Ising model on the simple cubic lattice, with J₁, J₄, J₅ and h

The infinite simple cubic lattice consists of the integer points (x, y, z), with metric R² = x² + y² + z². Each site has a spin σ = ±1, and H = Σ J σᵢσⱼ − Σ h σᵢ, counting each pair once, with couplings labelled by symmetry class.

class | R² | example | pairs per site
1 | 1 | (0,0,0) to (1,0,0) | 3
4 | 4 | (0,0,0) to (2,0,0) | 3
5 | 5 | (0,0,0) to (2,1,0) | 12

Bound the ground-state energy per site, E₀, for (J₁, J₄, J₅, h) = (5, 2, 1, 46), (3, −1, −1, 5), (−20, 21, 4, 5), (4, 1, −1, 3), (4, −1, −1, 1), (−3, 1, 1, 12) and (−3, 2, 2, 15).

With spatial averages M = ⟨σ⟩ and C = ⟨σᵢσⱼ⟩, the energy per site is E = 3J₁C₁ + 3J₄C₄ + 12J₅C₅ − hM. An inequality that holds in every state of a small cluster can be averaged over all the cluster's symmetry images. That makes it a linear constraint on these moments in any configuration, periodic or not. Below, a, b, c, … are the values on a cluster's sites, in order, and brackets give the classes of their pairs. Each step adds a constraint that the last optimum violates, and minimizes E again. The steps were picked from a wider search, with the final certificate known.

For (5, 2, 1, 46), E = −46M + 15C₁ + 6C₄ + 12C₅. Term by term, E ≥ −79 at the moments (M, C₁, C₄, C₅) = (1, −1, −1, −1).
On the pair a (0,0,0), b (1,0,0) [in class 1], L₁ = ⟨(1−a)(1−b)⟩ = 1 − 2M + C₁ ≥ 0. It was −2 at the last optimum; now linear programming gives E ≥ −49 at (1, 1, −1, −1).
On (0,0,0), (2,1,0) [in class 5], L₂ = ⟨(1−a)(1−b)⟩ = 1 − 2M + C₅ ≥ 0. It was −2; now E ≥ −33 at (0, −1, −1, −1).
On the triangle a (0,0,0), b (2,0,0), c (1,2,0) [ab in class 4; ac, bc in 5], ⟨(a+b+c)²⟩ = 3 + 2C₄ + 4C₅ ≥ 1, as the sum is odd, so L₃ = 1 + C₄ + 2C₅ ≥ 0. It was −2; now E ≥ −29 at (1/2, 0, −1, 0).
On (0,0,0), (2,0,0) [in class 4], L₄ = ⟨(1−a)(1−b)⟩ = 1 − 2M + C₄ ≥ 0. It was −1; now E ≥ −79/3 at (1/3, −1/3, −1/3, −1/3).
On a (−1,0,0), b (0,0,0), c (1,0,0), d (0,2,0) [ab, bc in 1; ac, bd in 4; ad, cd in 5], ⟨(a+b+c+d−1)²⟩ = 5 − 8M + 4C₁ + 4C₄ + 4C₅ ≥ 1, so L₅ = 1 − 2M + C₁ + C₄ + C₅ ≥ 0. It was −2/3; now E ≥ −23 at (1/2, 0, 0, 0).
The certificate is E + 23 = 10L₁ + 7L₂ + L₄ + 5L₅, in which no term is negative. From above, a search of periodic cells suggests σ = −1 only where x + y − z ≡ 0 mod 4 (4-site cell). Per cell 6 of 12, 6 of 12 and 24 of 48 pairs are antiparallel, which matches the optimum, so E₀ = −23.
Relative to the ordering energy (a uniformly random configuration’s energy minus this one’s), 23, the gap went 243%, 113%, 43%, 26%, 14%, 0, and dropping one constraint reopens it to 87% (L₁), 61% (L₂), 8.7% (L₄) or 14% (L₅). For general couplings the multipliers are (6J₁ − 6J₄ − 24J₅ + h)/4 on L₁, (24J₅ + h − 6J₁ − 6J₄)/4 on L₂, (6J₄ + h − 6J₁ − 24J₅)/4 on L₄ and (6J₁ + 6J₄ + 24J₅ − h)/4 on L₅. Varying h alone, the proof holds for 42 ≤ h ≤ 66. Below 42 the structure is beaten by σ = −1 only where x + y + z ≡ 0 mod 2 (2-site cell, rock-salt order), with moments (0, −1, 1, −1). Above 66 it is beaten by σ = +1 everywhere, with moments (1, 1, 1, 1).

For (3, −1, −1, 5), E = −5M + 9C₁ − 3C₄ − 12C₅. With L₁ to L₅, E ≥ −24 at (0, −1, 1, 1).
On (0,0,0), (2,0,0), (0,1,0) [ac in 1; ab in 4; bc in 5], (a−b+c)² ≥ 1 gives L₆ = 1 + C₁ − C₄ − C₅ ≥ 0. It was −2; now E ≥ −18 at (0, −1, −1, 1).
On the sites of L₃, (a+b−c)² ≥ 1 gives L₇ = 1 + C₄ − 2C₅ ≥ 0. It was −2; now E ≥ −12 at (0, −1, −1/3, 1/3).
On (0,0,0), (1,0,0), (2,0,0) [ab, bc in 1; ac in 4], (a+b+c)² ≥ 1 gives L₈ = 1 + 2C₁ + C₄ ≥ 0. It was −4/3; now E ≥ −47/4 at (1/4, −1/2, 0, 1/2).
On a (−1,−1,0), b (0,0,0), c (1,0,0), d (0,1,0) [bc, bd in 1; ab, cd in a further class 2, with R² = 2; ac, ad in 5], ⟨(b+c+d−a−1)²⟩ = 5 − 4M + 4C₁ − 4C₅ ≥ 1, so L₉ = 1 − M + C₁ − C₅ ≥ 0. It was −1/4; now E ≥ −11 at (1, 1, 1, 1).
The certificate is E + 11 = L₁ + 5L₆ + 2L₇ + 3L₉. Take σ = +1 everywhere. Per cell 0 of 3, 0 of 3 and 0 of 12 pairs are antiparallel, which matches the optimum, so E₀ = −11.
Relative to the ordering energy, 11, the gap went 118%, 64%, 9.1%, 6.8%, 0, and dropping one constraint reopens it to 73% (L₆), 12% (L₇) or 6.8% (L₉). Dropping just L₁ costs nothing. For general couplings the multipliers are 2h − 9J₁ − 6J₄ − 12J₅ on L₁, h − 6J₁ − 6J₄ − 12J₅ on L₆, h − 6J₁ − 3J₄ − 12J₅ on L₇ and 18J₁ + 12J₄ + 24J₅ − 3h on L₉. Varying J₄ alone, the proof holds for −5/4 ≤ J₄ ≤ −5/6.

For (−20, 21, 4, 5), E = −5M − 60C₁ + 63C₄ + 48C₅. With L₁ to L₉, E ≥ −123 at (0, 1, −1, 0).
On the sites of L₈, (a−b+c)² ≥ 1 gives L₁₀ = 1 − 2C₁ + C₄ ≥ 0. It was −2; now E ≥ −63 at (0, 0, −1, 0).
The certificate is E + 63 = 24L₃ + (5/2)L₄ + 30L₁₀ + (13/2)(1 + C₄). Take σ = −1 only where x + y − z ≡ 0, 1 mod 4 (4-site cell). Per cell 6 of 12, 12 of 12 and 24 of 48 pairs are antiparallel, which matches the optimum, so E₀ = −63.
Relative to the ordering energy, 63, the gap went 95%, 0, and dropping one constraint reopens it to 72% (L₃) or 95% (L₁₀). Dropping just L₄ costs nothing. The simpler choice of σ = −1 only where x + y − z ≡ 0 mod 3 (3-site cell) has moments (1/3, −1/3, −1/3, 1/3), so the certificate's nonzero terms are L₃ = 4/3, L₁₀ = 4/3 and 1 + C₄ = 2/3, and it lies 24·(4/3) + 30·(4/3) + (13/2)·(2/3) = 229/3 above the lower bound.

For (4, 1, −1, 3), E = −3M + 12C₁ + 3C₄ − 12C₅. With L₁ to L₁₀, E ≥ −12 at (0, −1/2, 0, 1/2).
On a (0,0,−1), b (0,−1,0), c (0,0,0), d (1,0,0), e (2,0,0), f (0,1,0), g (0,0,1) [ac, bc, cd, cf, cg, de in 1; ab, ad, af, bd, bg, df, dg, fg in 2; ag, bf, ce in 4; ae, be, ef, eg in 5], ⟨(a+b+c−d−e+f+g)²⟩ = 7 + 8C₁ + 2C₄ − 8C₅ ≥ 1, so L₁₁ = 3 + 4C₁ + C₄ − 4C₅ ≥ 0. It was −1; now E ≥ −10 at (1/3, −1/3, −1/3, 1/3).
The certificate is E + 10 = L₁ + (1/2)L₇ + L₉ + (5/2)L₁₁. Take σ = −1 only where x + y − z ≡ 0 mod 3 (3-site cell). Per cell 6 of 9, 6 of 9 and 12 of 36 pairs are antiparallel, which matches the optimum, so E₀ = −10.
Relative to the ordering energy, 10, the gap went 20%, 0, and dropping one constraint reopens it to 2.0% (L₉) or 20% (L₁₁). Dropping just L₁ or L₇ costs nothing. As C₁ = −1/3 + (1/3)L₁ − (1/3)L₇ − (2/3)L₉ + (1/3)L₁₁, any configuration within ε of E₀ has −1/3 − (2/3)ε ≤ C₁ ≤ −1/3 + (1/3)ε.

For (4, −1, −1, 1), E = −M + 12C₁ − 3C₄ − 12C₅. With L₁ to L₁₁, E ≥ −52/5 at (1/5, −3/5, 1/5, 1/5).
On a (0,0,0), b (1,0,0), c (2,0,0), d (0,2,0), e (1,2,0), f (2,2,0), g (1,0,2), add these lines, whose means follow the arrows:
  4(ab + bc) + de + ef → 10C₁
  4ac − (ad + cf) − 2bg − 4be → −4C₄
  −(bd + bf) − 2(ag + cg) − 4(ae + ce) → −14C₅
  2eg − (af + cd) → 0, in a further class 7, with R² = 8
Over 2⁷ states the least sum is −8, so L₁₂ = 4 + 5C₁ − 2C₄ − 7C₅ ≥ 0. It was −4/5; now E ≥ −55/6 at (1/6, −2/3, 1/3, 0).
On a (0,0,0), b (1,0,0), c (2,0,0), d (0,1,0), e (1,1,0), add:
  −(a + b + d + e) → −4M
  2bc + ab + ad + be + de → 6C₁
  −2cd → −2C₅
  ae − bd → 0, in class 2
Over 2⁵ states the least sum is −4, so L₁₃ = 2 − 2M + 3C₁ − C₅ ≥ 0. It was −1/3; now E ≥ −9 at (0, −2/3, 1/3, 0).
The certificate is E + 9 = L₆ + L₈ + (3/2)L₁₂ + (1/2)L₁₃. Take σ = −1 only where 2x + 2y + z ≡ 0, 1 mod 4 (4-site cell). Per cell 10 of 12, 4 of 12 and 24 of 48 pairs are antiparallel, which matches the optimum, so E₀ = −9.
Relative to the ordering energy, 9, the gap went 16%, 1.9%, 0, and dropping one constraint reopens it to 6.3% (L₆), 8.9% (L₈), 16% (L₁₂) or 1.9% (L₁₃). As C₅ = (3/4)L₆ + (1/4)L₈ − (1/4)L₁₂, any configuration within ε of E₀ has −(1/6)ε ≤ C₅ ≤ (3/4)ε.

For (−3, 1, 1, 12), E = −12M − 9C₁ + 3C₄ + 12C₅. With L₁ to L₁₃, E ≥ −18 at (0, 1, 1, −1).
On the sites of L₆, (b+c−a)² ≥ 1 gives L₁₄ = 1 − C₁ − C₄ + C₅ ≥ 0. It was −2; now E ≥ −27/2 at (1/4, 1/2, 0, −1/2).
On the sites of L₉, ⟨(a−b+c+d−1)²⟩ = 5 − 4M − 4C₁ + 4C₅ ≥ 1, so L₁₅ = 1 − M − C₁ + C₅ ≥ 0. It was −1/4; now E ≥ −12 at (1/3, 1/3, −1/3, −1/3).
On a (0,0,−1), b (0,−1,0), c (1,0,0), d (2,0,0), e (0,1,0), f (0,0,1) [cd in 1; ab, ac, ae, bc, bf, ce, cf, ef in 2; af, be in 4; ad, bd, de, df in 5], ⟨(a+b−c+2d+e+f−2)²⟩ = 13 − 20M − 4C₁ + 4C₄ + 16C₅ ≥ 1, so L₁₆ = 3 − 5M − C₁ + C₄ + 4C₅ ≥ 0. It was −2/3; now E ≥ −78/7 at (1/7, 3/7, −1/7, −3/7).
On a (0,−1,0), b (2,−1,0), c (0,0,0), d (2,0,0), e (0,1,0), f (2,1,0), g (0,0,2), k (2,0,2), add:
  −2(a + b + c + d + e + f) − 4(g + k) → −20M
  −3(ac + bd + ce + df) → −12C₁
  3(ae + bf) + 2gk − 2(ab + ef) − 4cd → 0, in class 4
  4(ad + bc + cf + de) + 2(ag + bk + eg + fk) → 24C₅
  2(ck + dg) − 2(af + be) → 0, in class 7
Over 2⁸ states the least sum is −16, so L₁₇ = 4 − 5M − 3C₁ + 6C₅ ≥ 0. It was −4/7; now E ≥ −21/2 at (1/2, 1/2, 0, 0).
The certificate is E + 21/2 = (3/8)L₂ + (33/16)L₁₀ + (15/16)L₁₆ + (21/16)L₁₇. Take σ = −1 only at (0,0,0), (3,0,0), (0,3,0), (1,1,1), (2,1,1), (1,2,1), (1,1,2), (0,0,3), with periods (2,2,2), (2,−2,2), (−2,2,2) (32-site cell). Per cell 24 of 96, 48 of 96 and 192 of 384 pairs are antiparallel, which matches the optimum, so E₀ = −21/2.
Relative to the ordering energy, 21/2, the gap went 71%, 29%, 14%, 6.1%, 0, and dropping one constraint reopens it to 14% (L₁₀), 2.0% (L₁₆) or 6.1% (L₁₇). Dropping just L₂ costs nothing. The simpler choice of σ = −1 only where 3y + 2z ≡ 0, 1, 3, 10 mod 12 (12-site cell) has moments (1/3, 5/9, 1/9, −1/18), so the certificate's nonzero terms are L₂ = 5/18, L₁₆ = 2/3 and L₁₇ = 1/3, and it lies (3/8)·(5/18) + (15/16)·(2/3) + (21/16)·(1/3) = 7/6 above the lower bound.

For (−3, 2, 2, 15), E = −15M − 9C₁ + 6C₄ + 24C₅. With L₁ to L₁₇, E ≥ −16 at (1/5, 1/3, −1/3, −1/3).
On a (0,0,−2), b (0,0,−1), c (0,−2,0), d (0,−1,0), e (−2,0,0), f (−1,0,0), g (1,0,0), k (2,0,0), l (0,1,0), m (0,2,0), o (0,0,1), p (0,0,2), add:
  −(a + b + c + d + e + f + g + k + l + m + o + p) → −12M
  −(ab + cd + ef + gk + lm + op) → −6C₁
  2(bo + dl + fg) → 6C₄
  ad + af + ag + al + bc + be + bk + bm + cf + cg + co + de + dk + dp + el + eo + fm + fp + gm + gp + kl + ko + lp + mo → 24C₅
Over 2¹² states the least sum is −12, so L₁₈ = 2 − 2M − C₁ + C₄ + 4C₅ ≥ 0. It was −2/5; now E ≥ −128/9 at (1/3, 11/27, −5/27, −5/27).
On a (0,−1,0), b (1,−1,0), c (2,−1,0), d (0,0,0), e (1,0,0), f (2,0,0), g (0,1,0), k (1,1,0), l (2,1,0), m (0,0,2), o (1,0,2), p (2,0,2), add:
  3e − 2(a + b + c + d + f + g + k + l) − 3o → −16M
  −2(de + ef) − 3(be + ek) → −10C₁
  2bk + ac + ag + cl + df + gl + mp − eo → 7C₄
  af + ak + bg + bl + bo + cd + ck + dl + do + em + ep + fg + fo + ko → 14C₅
  bd + bf + dk + fk − (ae + ce + eg + el) → 0, in class 2
  ao + co + go + lo − (bm + bp + km + kp) → 0, in a further class 6, with R² = 6
Over 2¹² states the least sum is −13, so L₁₉ = 13 − 16M − 10C₁ + 7C₄ + 14C₅ ≥ 0. It was −8/27; now E ≥ −1176/83 at (25/83, 35/83, −13/83, −17/83).
On a (0,0,−2), b (0,0,−1), c (0,−2,0), d (0,−1,0), e (−2,0,0), f (−1,0,0), g (0,0,0), k (1,0,0), l (2,0,0), m (0,1,0), o (0,2,0), p (0,0,1), r (0,0,2), add:
  6g − 3(a + c + e + l + o + r) − 4(b + d + f + k + m + p) → −36M
  −2(ab + bg + cd + dg + ef + fg + gk + gm + gp + kl + mo + pr) → −24C₁
  4(bp + dm + fk) − (ag + cg + eg + gl + go + gr) → 6C₄
  2(ad + af + ak + am + bc + be + bl + bo + cf + ck + cp + de + dl + dr + em + ep + fo + fr + ko + kr + lm + lp + mr + op) → 48C₅
Over 2¹³ states the least sum is −30, so L₂₀ = 5 − 6M − 4C₁ + C₄ + 8C₅ ≥ 0. It was −24/83; now E ≥ −516/37 at (11/37, 13/37, −11/37, −7/37).
The certificate is E + 516/37 = (15/74)L₁₀ + (144/37)L₁₈ + (6/37)L₁₉ + (57/74)L₂₀. Take σ = −1 only where x + y − z ≡ 0, 1 mod 5 (5-site cell). Per cell 6 of 15, 12 of 15 and 36 of 60 pairs are antiparallel, and the moments are (1/5, 1/5, −3/5, −1/5), so −516/37 ≤ E₀ ≤ −66/5. The gap, (6/37)·(4/5) + (57/74)·(4/5) = 138/185, comes from L₁₉ = 4/5 and L₂₀ = 4/5. The search did not close it.
Relative to the ordering energy, 66/5, the gap went 21%, 7.7%, 7.3%, 5.7%, and dropping one constraint widens it to 8.0% (L₁₀), 13% (L₁₈), 6.1% (L₁₉) or 7.3% (L₂₀). The simpler choice of σ = −1 only where y − z ≡ 0, 1 mod 4 (4-site cell) has moments (0, 1/3, −1/3, −1/3), so the certificate's nonzero terms are L₁₉ = 8/3 and L₂₀ = 2/3, and it lies (6/37)·(8/3) + (57/74)·(2/3) = 35/37 above the lower bound.

The searches whose results were kept took 3 s.